Proving Temple's hypothesis for ¹A₁, ³B₂ and ³A₁ in two electrons on three charges 3/4 (isosceles triangle with apex angle 90°, R = 4 bohr)

Two electrons move in the continuum around fixed point charges: X(1) and X(3) are each a distance R from X(2), at an angle of 90°, where R = 4. In atomic units Ĥ = h₁ + h₂ + 1/r₁₂, with h = −∇²/2 − (3/4)/r_X(1) − (3/4)/r_X(2) − (3/4)/r_X(3). Energies omit the Coulomb energy among the centres, 2·(9/16)/4 + (9/16)/5.657 ≈ 0.381. The point group is C2v, with X(1) at (0, 2.83, −0.94), X(2) at (0, 0, 1.89) and X(3) at (0, −2.83, −0.94). In each of the sectors ¹A₁ (totally symmetric), ³B₂ (transforming like y) and ³A₁, the levels are E₀ ≤ E₁ ≤ …, with each multiplet counted once. How much repulsion must a bound on E₁ keep for Temple's inequality to bound E₀?

Bounds are rounded outwards (lower ones and ρ down, upper ones up). Gaps and widths come from the printed numbers, and the gaps are rounded up.

For a normalized ψ of K symmetrized correlated Gaussians, λ = ⟨Ĥ⟩ is an upper bound and r = (Ĥ − λ)ψ is the residual. If λ < ρ ≤ E₁, then (Ĥ − E₀)(Ĥ − ρ) ≥ 0, which gives Temple's E₀ ≥ λ − ‖r‖²/(ρ − λ). Even with half its kinetic energy, h is certified to stay above −1.02. So with T the electrons' kinetic energy and any s > 0, Ĥ + c ≥ (T + s)/2 for c = 2.04 + s/2. Dividing the product by Ĥ + c discounts the residual's short wavelengths, and gives the weighted bound E₀ ≥ λ − μ(ρ + c)/(ρ − λ) for a certified μ ≥ 2⟨r|(T + s)⁻¹|r⟩. Both norms are rounded up far enough to cover the rounding of λ.

The states of h below −0.129 are counted by the eigenvalues above 1 of its Birman–Schwinger kernel. Expanding that in 1518 Sturmians, with a bound on the rest, shows that eigenvalue number 29 is at most 0.965, so there are only 28: 12×a₁ + 7×b₂ + 6×b₁ + 3×a₂. Gaussian orbitals |i⟩ approximate those, and 2×b₁ + 5×a₁ + 3×b₂ + a₂ more allow for correlation. Bounds on their residuals prove h ≥ Σ eᵢ|i⟩⟨i| − 0.129(1 − P), where P projects on all 39. These are the main ones used below, with their radius about the centre of charge, their mean inverse distance from each kind of centre (which shows where they sit) and their e:

orbital | √⟨r²⟩ | ⟨1/r_X(1)⟩ | ⟨1/r_X(2)⟩ | e
1a₁ | 2.70 | 0.35 | 0.58 | −0.7011
1b₂ | 3.51 | 0.50 | 0.26 | −0.5770
2a₁ | 3.39 | 0.38 | 0.52 | −0.5314
3a₁ | 4.7 | 0.27 | 0.25 | −0.3301
2b₂ | 5.1 | 0.24 | 0.27 | −0.2930
4a₁ | 5.9 | 0.21 | 0.20 | −0.2898
5a₁ | 5.8 | 0.20 | 0.25 | −0.2494
3b₂ | 7.3 | 0.20 | 0.16 | −0.2415
6a₁ | 7.3 | 0.16 | 0.20 | −0.2278
7a₁ | 8.4 | 0.17 | 0.16 | −0.1833
8a₁ | 9.0 | 0.14 | 0.15 | −0.1698

Without repulsion a configuration has its bare energy, the sum of its e. A state with an electron outside P is only known to lie above −0.7011 − 0.129 = −0.8301, a ceiling on every bound from these orbitals. Bazley's projection restores part of the repulsion: by Cauchy–Schwarz, 1/r₁₂ is at least the operator that is (Q r₁₂ Q)⁻¹ on a set Q of configurations and 0 elsewhere, so that replacement lowers every level. A bound is set either by an eigenvalue of the matrix inside Q or by something left outside. Q starts from the lowest two configurations. Each later step adds the lowest one outside if that holds the bound down, and otherwise the one that gains most at that step. The first few give a certificate: with their bare energies D on a diagonal and a rounded matrix M ≥ Q r₁₂ Q, completing squares in D + M⁻¹ − x leaves as many negative ones as there are eigenvalues below x. That is done with the exact M⁻¹ and shown rounded, without terms under 0.0005, and rounding M and x can leave it a little below the table's row for the same configurations. The conclusions use each table's last row, and not these short certificates. Each table also shows how far below λ the two bounds on E₀ fall with that ρ, rounded up.

¹A₁ has 17·18/2 (a₁⊗a₁) + 10·11/2 (b₂⊗b₂) + 8·9/2 (b₁⊗b₁) + 4·5/2 (a₂⊗a₂) = 254 configurations. With K = 256 (35 s), λ = −1.10373155, ‖r‖² = 0.00186, s = 0.5, c = 2.29 and μ = 8.43×10⁻⁷.

added to Q | its bare energy | ρ set by | ρ | ρ − λ | Temple gap | weighted gap
nothing |  | 1a₁ 2a₁ | −1.233 | −0.12926845 | no bound | no bound
(1a₁)² | −0.7011 − 0.7011 = −1.4022 | (1b₂)² | −1.154 | −0.05026845 | no bound | no bound
1a₁ 2a₁ | −0.7011 − 0.5314 = −1.2325 | Q's matrix | −1.115 | −0.01126845 | no bound | no bound
(1b₂)² | −0.5770 − 0.5770 = −1.1540 | (2a₁)² | −1.063 | 0.04073155 | 0.0457 | 0.00002540
(2a₁)² | −0.5314 − 0.5314 = −1.0628 | 1a₁ 3a₁ | −1.032 | 0.07173155 | 0.0260 | 0.00001479
1a₁ 3a₁ | −0.7011 − 0.3301 = −1.0312 | 1a₁ 4a₁ | −0.991 | 0.11273155 | 0.0165 | 0.00000972
1a₁ 4a₁ | −0.7011 − 0.2898 = −0.9909 | Q's matrix | −0.961 | 0.14273155 | 0.0131 | 0.00000785
all 254 |  | Q's matrix | −0.952 | 0.15173155 | 0.0123 | 0.00000744

In this order it takes three configurations to lift ρ above λ. For the first three, with x = −0.948:

rows of M | rows of M⁻¹, to four decimals | diagonal of D + M⁻¹ − x
3.41  −0.62  0.73 | 0.3102  0.0444  −0.0416 | −0.1440
−0.62  3.36  −1.04 | 0.0444  0.3279  0.0713 | 0.0434
0.73  −1.04  4.33 | −0.0416  0.0713  0.2551 | 0.0491

The quadratic form is about −0.144(v₁ − 0.308v₂ + 0.289v₃)² + 0.0611(v₃ + 0.956v₂)² + 0.0012v₂². Outside Q nothing is below (2a₁)² at −1.0628, so E₁ ≥ −1.0628.

³B₂ has 17·10 (a₁⊗b₂) + 8·4 (b₁⊗a₂) = 202 configurations. With K = 256 (45 s), λ = −1.06488705, ‖r‖² = 0.00221, s = 0.5, c = 2.29 and μ = 5.33×10⁻⁷.

added to Q | its bare energy | ρ set by | ρ | ρ − λ | Temple gap | weighted gap
nothing |  | 1b₂ 2a₁ | −1.109 | −0.04411295 | no bound | no bound
1a₁ 1b₂ | −0.7011 − 0.5770 = −1.2781 | Q's matrix | −1.075 | −0.01011295 | no bound | no bound
1b₂ 2a₁ | −0.5770 − 0.5314 = −1.1084 | 1a₁ 2b₂ | −0.995 | 0.06988705 | 0.0317 | 0.00000988
1a₁ 2b₂ | −0.7011 − 0.2930 = −0.9941 | 1a₁ 3b₂ | −0.943 | 0.12188705 | 0.0182 | 0.00000590
1a₁ 3b₂ | −0.7011 − 0.2415 = −0.9426 | Q's matrix | −0.914 | 0.15088705 | 0.0147 | 0.00000487
2a₁ 3b₂ | −0.5314 − 0.2415 = −0.7729 | Q's matrix | −0.912 | 0.15288705 | 0.0145 | 0.00000481
1b₂ 6a₁ | −0.5770 − 0.2278 = −0.8048 | Q's matrix | −0.911 | 0.15388705 | 0.0144 | 0.00000478
all 202 |  | Q's matrix | −0.905 | 0.15988705 | 0.0139 | 0.00000462

In this order it takes two configurations to lift ρ above λ. For the first three, with x = −0.914:

rows of M | rows of M⁻¹, to four decimals | diagonal of D + M⁻¹ − x
4.92  −0.59  0.01 | 0.2060  0.0230  −0.0002 | −0.1581
−0.59  5.29  −0.05 | 0.0230  0.1916  0.0018 | −0.0028
0.01  −0.05  5.27 | −0.0002  0.0018  0.1898 | 0.1097

The quadratic form is about −0.158(v₁ − 0.145v₂ + 0.001v₃)² + 0.110(v₃ + 0.016v₂)² + 0.0005v₂². Outside Q nothing is below 1a₁ 3b₂ at −0.9426, so E₁ ≥ −0.9426.

³A₁ has 17·16/2 (a₁⊗a₁) + 10·9/2 (b₂⊗b₂) + 8·7/2 (b₁⊗b₁) + 4·3/2 (a₂⊗a₂) = 215 configurations. With K = 256 (30 s), λ = −0.9984870, ‖r‖² = 0.00206, s = 0.5, c = 2.29 and μ = 1.82×10⁻⁶.

added to Q | its bare energy | ρ set by | ρ | ρ − λ | Temple gap | weighted gap
nothing |  | 1a₁ 3a₁ | −1.032 | −0.0335130 | no bound | no bound
1a₁ 2a₁ | −0.7011 − 0.5314 = −1.2325 | Q's matrix | −1.012 | −0.0135130 | no bound | no bound
1a₁ 3a₁ | −0.7011 − 0.3301 = −1.0312 | 1a₁ 4a₁ | −0.991 | 0.0074870 | 0.276 | 0.0003158
1a₁ 4a₁ | −0.7011 − 0.2898 = −0.9909 | 1a₁ 5a₁ | −0.951 | 0.0474870 | 0.0434 | 0.0000514
1a₁ 5a₁ | −0.7011 − 0.2494 = −0.9505 | 1a₁ 6a₁ | −0.929 | 0.0694870 | 0.0297 | 0.0000357
1a₁ 6a₁ | −0.7011 − 0.2278 = −0.9289 | 1a₁ 7a₁ | −0.885 | 0.1134870 | 0.0182 | 0.0000226
1a₁ 7a₁ | −0.7011 − 0.1833 = −0.8844 | 1a₁ 8a₁ | −0.871 | 0.1274870 | 0.0162 | 0.0000203
all 215 |  | Q's matrix | −0.841 | 0.1574870 | 0.0131 | 0.0000168

In this order it takes two configurations to lift ρ above λ. For the first three, with x = −0.841:

rows of M | rows of M⁻¹, to four decimals | diagonal of D + M⁻¹ − x
4.53  −0.05  −0.21 | 0.2211  0.0024  0.0076 | −0.1704
−0.05  5.16  −0.16 | 0.0024  0.1940  0.0051 | 0.0038
−0.21  −0.16  6.16 | 0.0076  0.0051  0.1627 | 0.0128

The quadratic form is about −0.170(v₁ − 0.014v₂ − 0.045v₃)² + 0.0132(v₃ + 0.397v₂)² + 0.0017v₂². Outside Q nothing is below 1a₁ 5a₁ at −0.9505, so E₁ ≥ −0.9505.

Below, E₀ is enclosed by λ and the smallest gap. Separate Ritz calculations bound E₁ from above. The width of E₀'s enclosure is given relative to the ionization energy (the ion's ground energy, from a separate trial function, less this level's upper bound: −0.701 + 1.103 = 0.402 for ¹A₁, −0.701 + 1.064 = 0.363 for ³B₂, −0.701 + 0.998 = 0.297 for ³A₁).

sector | leading configurations of E₀ → E₁ (uncertified) | E₀ | width | E₁ | E₁ − E₀
¹A₁ | (1a₁)² (76%) → (1b₂)² (34%) | [−1.10373899, −1.10373155] | 0.0019% | [−0.952, −0.947] | [0.151, 0.157]
³B₂ | 1a₁ 1b₂ (95%) → 1b₂ 2a₁ (94%) | [−1.06489167, −1.06488705] | 0.0013% | [−0.905, −0.901] | [0.159, 0.164]
³A₁ | 1a₁ 2a₁ (96%) → 1a₁ 3a₁ (61%) | [−0.9985038, −0.9984870] | 0.0057% | [−0.841, −0.838] | [0.157, 0.161]

The second Ritz value of ψ's Gaussians, −0.833 in ³A₁, is above E₁ and would be a false ρ. The lowest triplet is ³B₂, as the same methods give ³A₁ ≥ −0.9985038, ³B₁ ≥ −0.8634 and at least −0.8301 in every other sector.